Temple's bound for H₈⁷⁺ as a piece of the diamond lattice

Nuclei 1–8, each of charge 1, are fixed at (0,3,1), (1,0,2), (1,2,0), (1,4,2), (2,1,1), (2,3,3), (3,2,2) and (4,3,1), in units of 1.5/√3. An electron in ℝ³, at distances r₁, …, r₈ from them, has H = −½Δ − 1/r₁ − … − 1/r₈ in atomic units. We enclose its ground energy E from a trial function's mean ⟨H⟩ and variance σ².

Bounds are rounded outwards (lower ones down, upper ones up), and gaps come from the printed numbers. Each basis's ⟨H⟩ and Eckart's numerator are rounded up, and ρ and Eckart's denominator down.

The point group C₂ makes the sites within {1,4}, {2,8}, {3,6} and {5,7} equivalent. The distances, which the sums use unrounded, are
site | to 1 | to 2 | to 3 | to 4 | to 5 | to 6 | to 7 | to 8 | others' charge/distance, summed | ⟨H⟩ in its 1s orbital
1 | 0 | 2.87 | 1.5 | 1.5 | 2.45 | 2.45 | 2.87 | 3.46 | 3.13 | −3.44
2 | 2.87 | 0 | 2.45 | 3.46 | 1.5 | 2.87 | 2.45 | 3.77 | 2.73 | −3.12
3 | 1.5 | 2.45 | 0 | 2.45 | 1.5 | 2.87 | 2.45 | 2.87 | 3.25 | −3.55
5 | 2.45 | 1.5 | 1.5 | 2.87 | 0 | 2.45 | 1.5 | 2.45 | 3.57 | −3.79

The ground state has no node, so the group leaves it unchanged, and all trial functions below are invariant too. If ρ is at most the next level of that symmetry, then ⟨(H−E)(H−ρ)⟩ ≥ 0, so E ≥ ⟨H⟩ − σ²/(ρ − ⟨H⟩) once ⟨H⟩ < ρ. Birman–Schwinger with N Sturmian shells on each of the 8 sites and a bounded tail certifies these floors under the first three such levels:
N | lowest | second | third | time
2 | −5.84 | −5.71 | −5.55 | 50 ms
4 | −4.43 | −3.86 | −3.22 | 70 ms
6 | −4.37 | −3.71 | −2.92 | 0.3 s
8 | −4.36 | −3.70 | −2.89 | 1.6 s
9 | −4.353 | −3.687 | −2.876 | 3.7 s
So take ρ = −3.69.

As a first trial function u, add up
3e^(−1.5rᵢ²) for i = 1,4;
−e^(−0.2rᵢ²) + 2e^(−1.5rᵢ²) for i = 2,8;
5e^(−1.5rᵢ²) for i = 3,6;
2e^(−0.2rᵢ²) + 10e^(−1.5rᵢ²) for i = 5,7.
With T = −½Δ and V = T − H, normalized u has ⟨T⟩ = 0.909, ⟨V⟩ = 5.018, ‖Tu‖² = 2.48, 2⟨Tu,Vu⟩ = 11.48 and ⟨V²⟩ = 27.14. So ⟨H⟩ is in [−4.110, −4.109] and σ² = ‖Hu‖² − ⟨H⟩² ≈ 2.48 − 11.48 + 27.14 − 16.89, from unrounded integrals, is at most 1.26, which gives E ≥ −4.110 − 1.26/0.419 ≥ −7.12.

Now give each site Gaussians with exponents 0.04×2.5ʲ, j = 0–31 for s, 1–10 for p, 1–6 for d and 2–4 for f, and keep their combinations of that symmetry; the interval integrals take 44 s. Temple uses the Ritz vector, and Lehmann's bound is Temple's maximized over the basis, which grows in j or in angular momentum, whichever gives the smaller σ². The split is the percentage of σ² within 0.1 of a site, from 0.1 to 1, and beyond 1 (uncertified).
basis | size | ⟨H⟩ | σ² ≤ | split | Temple | Lehmann | its gap/(−E)
s, j≤3 | 16 | −4.194 | 0.887 | 32/50/18 | −5.96 | −5.88 | 39%
s, j≤6 | 28 | −4.240 | 0.543 | 53/27/20 | −5.23 | −5.16 | 21%
s, j≤10 | 44 | −4.242 | 0.286 | 22/40/38 | −4.77 | −4.70 | 11%
sp, j≤10 | 164 | −4.3451 | 0.0677 | 79/8/13 | −4.449 | −4.443 | 2.3%
sp, j≤15 | 184 | −4.3451 | 0.0199 | 30/28/42 | −4.376 | −4.369 | 0.55%
spd, j≤15 | 304 | −4.34776 | 0.00620 | 89/5/6 | −4.3572 | −4.3569 | 0.21%
spd, j≤20 | 324 | −4.34776 | 0.00126 | 47/26/27 | −4.3497 | −4.3495 | 0.040%
spdf, j≤20 | 408 | −4.347821 | 0.000616 | 91/6/3 | −4.34876 | −4.34874 | 0.021%
spdf, j≤25 | 428 | −4.347821 | 0.000114 | 53/30/17 | −4.34800 | −4.34798 | 0.0037%
spdf, j≤31 | 452 | −4.3478210 | 6.06×10⁻⁵ | 11/57/32 | −4.347914 | −4.347901 | 0.0018%
In the last row Temple's bound is 6.06×10⁻⁵/0.658 ≈ 9.2×10⁻⁵ under ⟨H⟩, and beats the Sturmian floor −4.353.

Raising the top exponent from 3.6×10⁶ to 3.6×10⁸ divides σ² by 5.4 and lifts Temple's bound by 0.00076, while the unrounded ⟨H⟩ moves by less than 10⁻⁹. A missing cusp costs variance in proportion to (charge × ψ)² at the site. The best ψ has |ψ| = 0.19 at {1,4}, |ψ| = 0.11 at {2,8}, |ψ| = 0.27 at {3,6} and |ψ| = 0.42 at {5,7}, which, counting every site, predicts shares of 12%, 4%, 25% and 59%; within 0.1 of the sites, the row spdf, j≤20 has 13%, 4%, 24% and 59%.

Leaving out some of the 452 functions moves the two unrounded bounds as follows:
left out | ⟨H⟩ rises by | Lehmann falls by
j>10 | 5.2×10⁻⁶ | 0.077
exponents up to 0.1 | 6.5×10⁻⁸ | 1.1×10⁻⁶
p | 0.0013 | 0.021
d | 0.00044 | 0.0038
f | 5.9×10⁻⁵ | 0.00066
those on {1,4} | 0.0048 | 0.0034
those on {2,8} | 0.0015 | 0.0074
those on {3,6} | 0.0069 | 0.038
those on {5,7} | 0.022 | 0.024

The second level's floor from N = 2, −5.71, is under E itself and can't serve as ρ. With ρ = −3.86 from N = 4, Temple's last gap would be 0.00012 in place of 9.2×10⁻⁵. Lehmann's method with two levels under ρ = −2.88 gives E ≥ −4.347857. Its floor for the second level of this symmetry, with the second Ritz value, puts that level in [−3.678544, −3.678469], which is [0.66927, 0.66939] above E. By Eckart's inequality, at most (⟨H⟩ − E)/(ρ − E) ≤ 3.6×10⁻⁵/0.657 ≤ 5.5×10⁻⁵ of the last Ritz vector's squared norm lies outside the true state. Altogether −4.347857 ≤ E ≤ −4.347821.